Two electrons in Li₂H₂⁶⁺, with neighbouring nuclei 0.4 bohr apart

Nuclei of charges 3, 1, 3 and 1 are fixed in order round a square of side 0.4 bohr. In atomic units and in the continuum, an electron has h = −∇²/2 − Σ Zₖ/rₖ. Bound the lowest level E of H = h₁ + h₂ + 1/r₁₂.

Final and intermediate bounds are rounded outwards (lower ones down, upper ones up). Gaps come from the printed bounds.

1. The united atom. Sharing the kinetic energy and the repulsion as 3/8, 1/8, 3/8, 1/8 makes H an average of ions of charge 8. Their bare ground state has ⟨r₁₂⟩ = 35/128, so Bazley's projection gives E ≥ −64 + min(128/35, 24) = −2112/35 ≥ −60.35.

2. The two lowest levels e₁ and e₂ of h. With K = (κ² − ∇²)/2, each 1/rₖ is K/κ on e^(−κrₖ) and at most K/(2κ) on its K-orthogonal complement (Coulomb Sturmians). In K's inner product their normalized overlap is S = (1 + κd)e^(−κd) at distance d. So h's nth level is at least −κ²/2 if Σ Zₖ + λₙ ≤ 2κ, where λₙ is the nth largest eigenvalue of SₖₗZₗ.
At κ = 5.95, S is at most 0.3129 (d = 0.4) and 0.1508 (d = 0.4√2), and λ₁ is at most the largest row sum with the weights 1, 0.69, 1, 0.69:
nuclei 1 and 3: 3 + 1.38·0.3129 + 3·0.1508 ≤ 3.885
nuclei 2 and 4: 1 + (6·0.3129 + 0.69·0.1508)/0.69 ≤ 3.872
As 8 + 3.885 ≤ 2·5.95, e₁ ≥ −5.95²/2 ≥ −17.71.
At κ = 5.19, S, rounded up by less than 0.001, is 0.386 and 0.209, and by interlacing λ₂ is at most the largest absolute row sum after subtracting 0.385 from every S:
nuclei 1 and 3: 3·0.615 + 2·0.001 + 3·0.177 = 2.378
nuclei 2 and 4: 0.615 + 6·0.001 + 0.177 = 0.798
As 8 + 2.378 ≤ 2·5.19, e₂ ≥ −13.47. Without repulsion, E ≥ −2·17.71 = −35.42.

3. Projecting on the unknown orbital. With Δ = e₂ − e₁, the dipole sum rule limits each coordinate's variance in h's ground state to 1/(2Δ), so ⟨r₁₂⟩ ≤ √(3/Δ) for two electrons in it. Bazley's bound 2e₁ + min(√(Δ/3), Δ) rises with both levels, so their lower bounds may stand in.
E ≥ −2·17.71 + min(√(4.24/3), 4.24) ≥ −34.24.

4. A trial state. Put both electrons in (1 + s)e^(−s) at the centre of charge, with s = 5.1r. Its kinetic energy is (3/14)·5.1², its self-repulsion is (5373/12544)·5.1, and its potential is 5.1·v(s), with v = 1/s − (1/s + 19/14 + 5s/7 + s²/7)e^(−2s).
Charge 8 at distance 0.4√(1/2): s ≤ 1.4425 and v ≥ 0.50456.
So E ≤ (3/7)·5.1² − 10.2·(8·0.50456) + (5373/12544)·5.1 ≤ −27.84.

Result: −34.24 ≤ E ≤ −27.84. Relative to the trial state's total binding, 27.84, the gaps are 117% (united atom), 27.2% (no repulsion) and 23.0% (sum rule). A Gaussian basis gives e₁ ≈ −15.79 and e₂ ≈ −9.25 (uncertified), with which step 3 would give −30.10.

Second case. Nuclei of charges 3, 1, 3 and 1 are fixed in order round a square of side 0.8 bohr.

1. The united atom. As in the last case.

2. The two lowest levels e₁ and e₂ of h.
At κ = 5.54, S is at most 0.0646 (d = 0.8) and 0.0138 (d = 0.8√2), and λ₁ is at most the largest row sum with the weights 1, 0.19, 1, 0.19:
nuclei 1 and 3: 3 + 0.38·0.0646 + 3·0.0138 ≤ 3.066
nuclei 2 and 4: 1 + (6·0.0646 + 0.19·0.0138)/0.19 ≤ 3.054
As 8 + 3.066 ≤ 2·5.54, e₁ ≥ −5.54²/2 ≥ −15.35.
At κ = 5.48, S, rounded up by less than 0.001, is 0.068 and 0.015, and by interlacing λ₂ is at most the largest absolute row sum after subtracting 0.067 from every S:
nuclei 1 and 3: 3·0.933 + 2·0.001 + 3·0.053 = 2.96
nuclei 2 and 4: 0.933 + 6·0.001 + 0.053 = 0.992
As 8 + 2.96 ≤ 2·5.48, e₂ ≥ −15.02. Without repulsion, E ≥ −2·15.35 = −30.7.

3. Projecting on the unknown orbital.
E ≥ −2·15.35 + min(√(0.33/3), 0.33) = −30.37.

4. A trial state. Put both electrons in (1 + s)e^(−s) at the centre of charge, with s = 3.3r. Its kinetic energy is (3/14)·3.3², its self-repulsion is (5373/12544)·3.3, and its potential is 3.3·v(s), with v = 1/s − (1/s + 19/14 + 5s/7 + s²/7)e^(−2s).
Charge 8 at distance 0.8√(1/2): s ≤ 1.8668 and v ≥ 0.44664.
So E ≤ (3/7)·3.3² − 6.6·(8·0.44664) + (5373/12544)·3.3 ≤ −17.50.

Result: −30.37 ≤ E ≤ −17.50. Relative to the trial state's total binding, 17.50, the gaps are 245% (united atom), 75.4% (no repulsion) and 73.5% (sum rule). A Gaussian basis gives e₁ ≈ −10.53 and e₂ ≈ −8.65 (uncertified), with which step 3 would give −20.27.